A four-state model of the N1–N2 midpoint density in hydrazine, bounded by hand

Hydrazine, H₄N₂, has the SMILES NN, whose order numbers its heavy atoms. The conformer taken has these (x, y, z) in Å and their images under x → −x and (y, z) → (−y, −z): N1 (0, −0.10, −0.74), H on N1 (0.80, 0.46, −1.05). Take the Coulomb Hamiltonian Ĥ of 8 electrons (10 more are frozen) in 7 orbitals: 3ag² 1bg² 3bu² 4ag² of Hartree–Fock (RHF) in cc-pVDZ, and the span of their 3 most occupied MP2 natural virtuals. A is the N1–N2 midpoint density, the density of all electrons halfway between those nuclei (in a₀⁻³).

Keep only the RHF determinant Φ and the normalized parts 3ag² → 4bu² of ĤΦ, 3ag → 5ag of AΦ and 3ag 4ag → 4bu 5bu of ĤΦ. In that order, rounding defines a finite model. With rows separated by semicolons, the energy above Φ's, in 0.01 Eh, is
H = [0, 14, 0, 15; 14, 145, −6, 15; 0, −6, 119, −5; 15, 15, −5, 191],
and A = 0.2768 + 0.01B, with
B = [0, 0, 3, 0; 0, −16, 0, 0; 3, 0, −8, 0; 0, 0, 0, −9].
Enclose ⟨B⟩ in the lowest eigenvector ψ of H, whose eigenvalue is E₀. Bounds are rounded outwards.

The bounds on s² and 2sΔ, and the second proof's energy U, are rounded up before they are used. Widths and the percentage come from the printed numbers.

Without its first row and column, H has Gershgorin discs that start at 145 − 6 − 15 = 124, 119 − 6 − 5 = 108 and 191 − 15 − 5 = 171. By interlacing, its second eigenvalue is at least β = 108. The discs of B give −16 ≤ B ≤ 3. A trial vector with mean energy U and variance σ² is within an angle of ψ whose sine s obeys s² ≤ σ²/(σ² + (β − U)²). If B has mean b and variance Δ² in it, splitting ψ along and across it gives b − 2sΔ − s²(b + 16) ≤ ⟨B⟩ ≤ b + 2sΔ + s²(3 − b).

Φ itself has U = b = 0, σ² = 14² + 15² = 421 and Δ² = 3² = 9. So s² ≤ 421/(421 + 108²) ≈ 0.0349, 2sΔ ≤ 1.13, and ⟨B⟩ lies in [−1.7, 1.3].

First-order perturbation theory gives (1, −14/145, 0/119, −15/191), and 20 times that rounds to v = (20, −2, 0, −2). Then v·v = 408, Hv = (−58, −40, 22, −112) and Bv = (0, 32, 60, 18), so U = −856/408 ≈ −2.0980, σ² = 17992/408 − U² ≈ 39.696, b = −100/408 ≈ −0.245 and Δ² = 4948/408 − b² ≈ 12.07. So s² ≤ 39.696/(39.696 + 110.098²) ≈ 0.00327, 2sΔ ≤ 0.398, and ⟨B⟩ lies in [−0.70, 0.17].

Correcting each entry but the first by its residual over H_ii − U gives (20, −2 + 44.2/147.1, −22/121.1, −2 + 116.2/193.1), and 5 times that rounds to v = (100, −8, −1, −7). Then v·v = 10114, Hv = (−217, 141, −36, 48) and Bv = (−3, 128, 308, 63), so U = −23128/10114 ≈ −2.28673, σ² = 70570/10114 − U² ≈ 1.7483, b = −2073/10114 ≈ −0.205 and Δ² = 115226/10114 − b² ≈ 11.35. So s² ≤ 1.7483/(1.7483 + 110.287²) ≈ 0.000144, 2sΔ ≤ 0.0809, and ⟨B⟩ lies in [−0.29, −0.12].

A second proof needs no gap. If H + λB − L is positive, its mean in ψ gives λ⟨B⟩ ≥ L − E₀ ≥ L − U, with U = −2.286 from the last v. Each L is just under the lowest eigenvalue of H + λB, found numerically, at the best of 12 round λ of each sign. For λ = 0.5 and L = −2.428 that matrix is [2.428, 14, 1.5, 15; 14, 139.428, −6, 15; 1.5, −6, 117.428, −5; 15, 15, −5, 188.928]. Eliminating from the last row up, exactly but shown rounded, leaves [1.2371, 12.8091, 1.897; 12.8091, 138.2371, −5.603; 1.897, −5.603, 117.2957], then [1.2064, 12.8997; 12.8997, 137.9694], and finally 1.2064 − 12.8997²/137.9694 ≈ 0.0003. All pivots are positive, so ⟨B⟩ ≥ (−2.428 + 2.286)/0.5 = −0.284.

For λ = −0.5 and L = −2.216 that matrix is [2.216, 14, −1.5, 15; 14, 155.216, −6, 15; −1.5, −6, 125.216, −5; 15, 15, −5, 197.716]. Eliminating from the last row up, exactly but shown rounded, leaves [1.078, 12.862, −1.1207; 12.862, 154.078, −5.6207; −1.1207, −5.6207, 125.0896], then [1.068, 12.8116; 12.8116, 153.8254], and finally 1.068 − 12.8116²/153.8254 ≈ 0.0009. All pivots are positive, so ⟨B⟩ ≤ (−2.216 + 2.286)/(−0.5) = −0.14.

The second proof's interval is 1.2 times narrower than the first proof's best. Together they put ⟨B⟩ in [−0.284, −0.14], and this model's ⟨A⟩ in [0.27396, 0.2754] a₀⁻³. Diagonalization (uncertified) gives E₀ = −2.298, a second eigenvalue of 117.7 against β = 108, and ⟨B⟩ = −0.211, of whose size the width is 68%. With all ¹Ag states of these orbitals, ⟨A⟩ would be 0.274; the bounds cover neither the truncation nor the rounding.